Magnetization steps of spins 5/2 on a closed ladder of 4 rungs with crossed diagonals

All 8 sites have spin s = 5/2. H = Σ J Sᵢ·Sⱼ over 20 bonds:
J = 1 on the path 1–2–…–8, 1–4, 1–5, 1–6, 1–8, 2–5, 2–6, 2–7, 3–6, 3–7, 3–8, 4–7, 4–8, 5–8
Bound the lowest energy E(S) of each total spin. With M the total Sᶻ, which M are provably the ground state's in H − hM?

Bounds on E(S) are rounded outwards (lower ones down, upper ones up). Gaps, steps and percentages come from the printed numbers.

The polarized state has E(20) = 20×6.25 = 125. A magnon Σ uᵢS⁻ᵢ lowers this by ε if εuᵢ = Σⱼ J sⱼ(uᵢ − uⱼ). Here Σⱼ J sⱼ is 12.5 on every site, which leads to ε(ε − 10)²(ε − 15)⁴(ε − 20) = 0. The largest ε is 20. With each spin split into 2s spins 1/2, magnons are bosons whose hard cores and SᶻSᶻ repulsion (J > 0) only raise the energy, so E(20 − k) ≥ 125 − 20k, and ε is the saturation field. A mode with this ε has u = 1 on {1,3,5,7} and −1 on {2,4,6,8}.

For S = 15, split H − 15.5M into solvable pieces, whose minima add up to a lower bound. S(A) sums the spins on the sites A, and a ⊗ b → c gives the sizes of two spins and of their sum. M′ is a piece's own M:
  0.25 S(1,2,5,6)² − 4M′ is least at spin 7: 0.25×56 − 4×7 = −14; likewise S(1,4,5,8)², S(2,3,6,7)² and S(3,4,7,8)²
  0.5 S(1,3,5,7)·S(2,4,6,8) − 7.5M′ is least at 10 ⊗ 10 → 14: 0.5×(−5) − 7.5×14 = −107.5
Bonds in several pieces get their full J: 2×0.5 = 1 on 1–2, 1–5 (and bonds equivalent by symmetry). The pieces' fields total 7.5 + 2×4 = 15.5 on every site. Subtract the squares' s(s+1) terms, 35. The sum is −4×14 − 107.5 − 35 = −198.5, so at M = S, E(S) ≥ −198.5 + 15.5S.

A moment bound minimizes ⟨H⟩ requiring only ⟨O†O⟩ ≥ 0 for spin polynomials O of a given degree (at degree 3, scalars and vectors on connected sites), and that S² acts as S(S+1) in the moments used. From degree 2 it also uses two facts about a sector's lowest state: ⟨[H, Sᵢ·Sⱼ×Sₖ]⟩ = 0, and ⟨[O, [H, O]]⟩ ≥ 0 for O = Σ c Sᵢ·Sⱼ. At S = 15 the sizes are 3 (<0.1 s), 22 (<0.1 s) and 102 (0.1 s) moments. Certified bounds on E(S), with the pieces retuned for each S:
S | multiplets | magnons ≥ | pieces ≥ | degree 1 ≥ | degree 2 ≥ | degree 3 ≥ | trial ≤
19 | 7 | 105.00 | 105.00 | 84.99 | 104.99 | 104.99 | 105.00
18 | 28 | 85.00 | 85.50 | 65.99 | 85.99 | 85.99 | 86.01
17 | 84 | 65.00 | 67.50 | 47.99 | 67.99 | 67.99 | 68.01
16 | 210 | 45.00 | 50.00 | 30.99 | 50.99 | 50.99 | 51.01
15 | 462 | 25.00 | 34.00 | 14.99 | 34.99 | 34.99 | 35.01
14 | 916 | 5.00 | 18.50 | −0.01 | 19.99 | 19.99 | 20.01
13 | 1660 | −15.00 | 4.50 | −14.01 | 5.99 | 5.99 | 6.01
12 | 2779 | −35.00 | −9.00 | −27.01 | −7.01 | −7.01 | −6.99
11 | 4333 | −55.00 | −21.00 | −39.01 | −19.01 | −19.01 | −18.99
10 | 6328 | −75.00 | −32.50 | −50.01 | −30.01 | −30.01 | −29.99
9 | 8680 | −95.00 | −42.50 | −60.01 | −40.01 | −40.01 | −39.99
8 | 11,200 | −115.00 | −52.00 | −69.01 | −49.01 | −49.01 | −48.99
7 | 13,600 | −135.00 | −60.00 | −77.01 | −57.01 | −57.01 | −56.99
6 | 15,520 | −155.00 | −67.50 | −84.01 | −64.01 | −64.01 | −63.99
5 | 16,576 | −175.00 | −73.50 | −90.01 | −70.01 | −70.01 | −69.99
4 | 16,429 | −195.00 | −79.00 | −95.01 | −75.01 | −75.01 | −74.99
3 | 14,875 | −215.00 | −83.00 | −99.01 | −79.01 | −79.01 | −78.99
2 | 11,900 | −235.00 | −86.50 | −102.01 | −82.01 | −82.01 | −81.99
1 | 7700 | −255.00 | −88.50 | −104.01 | −84.01 | −84.01 | −83.99
0 | 2666 | −275.00 | −90.00 | −105.01 | −85.01 | −85.01 | −84.99

Relative to the spectrum's width, about 125 + 84.99 = 209.99, the worst gaps to the trial energies are 90% for magnons (at S = 0), 2.4% for pieces (at S = 0), 9.5% for degree 1 (at S = 0), mere rounding for degree 2 and mere rounding for degree 3.

M = S is lowest wherever its trial energy − hS is below the lower bound − hS′ of every other spin S′. That proves these steps below saturation:
  M = 0 between h = 0 and −84.01 + 84.99 = 0.98
  M = 1 between h = −83.99 + 85.01 = 1.02 and −82.01 + 83.99 = 1.98
  M = 2 between h = −81.99 + 84.01 = 2.02 and −79.01 + 81.99 = 2.98
  M = 3 between h = −78.99 + 82.01 = 3.02 and −75.01 + 78.99 = 3.98
  M = 4 between h = −74.99 + 79.01 = 4.02 and −70.01 + 74.99 = 4.98
  M = 5 between h = −69.99 + 75.01 = 5.02 and −64.01 + 69.99 = 5.98
  M = 6 between h = −63.99 + 70.01 = 6.02 and −57.01 + 63.99 = 6.98
  M = 7 between h = −56.99 + 64.01 = 7.02 and −49.01 + 56.99 = 7.98
  M = 8 between h = −48.99 + 57.01 = 8.02 and −40.01 + 48.99 = 8.98
  M = 9 between h = −39.99 + 49.01 = 9.02 and −30.01 + 39.99 = 9.98
  M = 10 between h = −29.99 + 40.01 = 10.02 and −19.01 + 29.99 = 10.98
  M = 11 between h = −18.99 + 30.01 = 11.02 and −7.01 + 18.99 = 11.98
  M = 12 between h = −6.99 + 19.01 = 12.02 and 5.99 + 6.99 = 12.98
  M = 13 between h = 6.01 + 7.01 = 13.02 and 19.99 − 6.01 = 13.98
  M = 14 between h = 20.01 − 5.99 = 14.02 and 34.99 − 20.01 = 14.98
  M = 15 between h = 35.01 − 19.99 = 15.02 and 50.99 − 35.01 = 15.98
  M = 16 between h = 51.01 − 34.99 = 16.02 and 67.99 − 51.01 = 16.98
  M = 17 between h = 68.01 − 50.99 = 17.02 and 85.99 − 68.01 = 17.98
  M = 18 between h = 86.01 − 67.99 = 18.02 and 105 − 86.01 = 18.99
  M = 19 between h = 105 − 85.99 = 19.01 and 125 − 105 = 20
The widest of these, at 19/20 of the full M, spans 5.0% of the saturation field.